An expectation value from energy bounds for a cosh-type well in three-dimensional hyperbolic space

(a) A particle in three-dimensional hyperbolic space of curvature −1 has H = −∇² + V with V = 4 cosh²r − 36 sech²r + 2 sech⁴r (ħ²/2m = 1), where r is the distance from a fixed point. E₀ is its lowest energy. Enclose ⟨cosh²r⟩₀, the average in the eigenstate of energy E₀.
(b) As in (a), with V = 4 cosh²r − 36 sech²r + 10 sech⁴r.

Bounds are rounded outwards (lower ones down, upper ones up). Gaps and percentages come from the rounded numbers as printed.

(a) The ground state has no node, so work among radial states. Here ∇²ψ = ψ″ + 2ψ′ coth r, with weight sinh²r. Put y = sech²r ∈ (0, 1], so that y′ = −2y tanh r, tanh²r = 1 − y and V = 4/y − 36y + 2y².

If H + λO ≥ e, then E₀ + λ⟨O⟩₀ ≥ e. With an upper bound on E₀, each sign of λ bounds ⟨O⟩₀ from one side. Here O = 1/y. The state ψ = (sech r)^a has ⟨yⁿ⁺¹⟩/⟨yⁿ⟩ = 2(a + n − 1)/(2a + 2n + 1), and kinetic energy 3a²/(2a + 1). So ⟨H⟩ = 3a²/(2a + 1) + 2(2a − 1)/(a − 2) − 72(a − 1)/(2a + 1) + 8a(a − 1)/((2a + 1)(2a + 3)), which has a minimum near a = 6.12, and a = 6 gives E₀ ≤ 108/13 + 11/2 − 360/13 + 16/13 = −329/26 < −12.653.

For real W(r), integrating ‖ψ′ + Wψ‖² by parts gives H = A†A + U, with A = d/dr + W and U = V + div W − W², where div W = W′ + 2W coth r. As A†A ≥ 0, H ≥ inf U, and a number lies under U if the difference can be written with no negative term.

With λ = 3, V becomes 7/y − 36y + 2y². For W = (43/6 − 13y/12) tanh r,
  div W = 43/3 + 43y/6 − 13y²/4 and W² = 1849/36 − 602y/9 + 2405y²/144 − 169y³/144
  U = 7/y − 1333/36 + 685y/18 − 2585y²/144 + 169y³/144
  y(U + 713/81) = 7 − 9145y/324 + 685y²/18 − 2585y³/144 + 169y⁴/144 = (y − 2/3)²[(1 − y)(1643/108 − 169y/144) + 17/36] + (7/243)(1 − y) ≥ 0
so H + 3O ≥ −713/81 > −8.803. Hence ⟨O⟩₀ ≥ (−713/81 + 329/26)/3 = 8111/6318 > 1.283.

With λ = −3, V becomes 1/y − 36y + 2y². For W = (91/16 − 5y/16) tanh r,
  div W = 91/8 + 91y/16 − 15y²/16 and W² = 8281/256 − 9191y/256 + 935y²/256 − 25y³/256
  U = 1/y − 5369/256 + 1431y/256 − 663y²/256 + 25y³/256
  y(U + 422/25) = 1 − 26193y/6400 + 1431y²/256 − 663y³/256 + 25y⁴/256 = (1 − y)[(y − 3/5)²(11/8 − 25y/256) + (y − 113/160)² + 31/25600] + 1/200 ≥ 0
so H − 3O ≥ −422/25 = −16.88. Hence ⟨O⟩₀ ≤ (−422/25 + 329/26)/(−3) = 2747/1950 < 1.409.

So 1.283 ≤ ⟨cosh²r⟩₀ ≤ 1.409, a gap of 34% of the observable's standard deviation (0.367). Numerically (uncertified) ⟨cosh²r⟩₀ ≈ 1.3607. On the same scale the lower bound misses it by 21%, and the upper by 13%.

(b) Put y = sech²r ∈ (0, 1], so that y′ = −2y tanh r, tanh²r = 1 − y and V = 4/y − 36y + 10y².

Take ψ = (1 − y/2)φ with φ = (sech r)^(25/4), so that ψ′/φ = (33y/8 − 25/4) tanh r. Averaging over the normalized φ², ⟨yⁿ⁺¹⟩/⟨yⁿ⟩ = (4n + 21)/(4n + 27), so ⟨1/y⟩ = 23/17, ⟨y⟩ = 7/9, ⟨y²⟩ = 175/279, ⟨y³⟩ = 145/279 and ⟨y⁴⟩ = 1595/3627. Then
  norm = ⟨1 − y + y²/4⟩ = 1 − 7/9 + 175/1116 = 47/124
  kinetic = ⟨625/16 − 725y/8 + 4389y²/64 − 1089y³/64⟩ = 625/16 − 5075/72 + 256025/5952 − 17545/1984 = 24535/8928
  potential = ⟨4/y − 4 − 35y + 46y² − 19y³ + 5y⁴/2⟩ = 92/17 − 4 − 245/9 + 8050/279 − 2755/279 + 7975/7254 = −235643/41106
and E₀ ≤ (24535/8928 − 235643/41106)/(47/124) < −7.873. That decimal is used below.

With λ = 2, V becomes 6/y − 36y + 10y². For W = (33/5 − 33y/20) tanh r,
  div W = 66/5 + 33y/5 − 99y²/20 and W² = 1089/25 − 3267y/50 + 9801y²/400 − 1089y³/400
  U = 6/y − 759/25 + 1797y/50 − 7781y²/400 + 1089y³/400
  y(U + 21/4) = 6 − 2511y/100 + 1797y²/50 − 7781y³/400 + 1089y⁴/400 = (y − 2/3)²[(1 − y)(131/10 − 1089y/400) + 47/240] + (27/80)(y − 14/27)² ≥ 0
so H + 2O ≥ −21/4 = −5.25. Hence ⟨O⟩₀ ≥ (−21/4 + 7.873)/2 = 2623/2000 > 1.311.

With λ = −2, V becomes 2/y − 36y + 10y². For W = (169/30 − 19y/15) tanh r,
  div W = 169/15 + 169y/30 − 19y²/5 and W² = 28561/900 − 8281y/180 + 3572y²/225 − 361y³/225
  U = 2/y − 18421/900 + 563y/36 − 2177y²/225 + 361y³/225
  y(U + 109/10) = 2 − 8611y/900 + 563y²/36 − 2177y³/225 + 361y⁴/225 = (1 − y)[(y − 1/2)²(67/24 − 361y/225) + (147/40)(y − 25/42)²] ≥ 0
so H − 2O ≥ −109/10 = −10.9. Hence ⟨O⟩₀ ≤ (−109/10 + 7.873)/(−2) = 3027/2000 < 1.514.

So 1.311 ≤ ⟨cosh²r⟩₀ ≤ 1.514, a gap of 46% of the observable's standard deviation (0.440). Numerically (uncertified) ⟨cosh²r⟩₀ ≈ 1.4334. On the same scale the lower bound misses it by 28%, and the upper by 18%.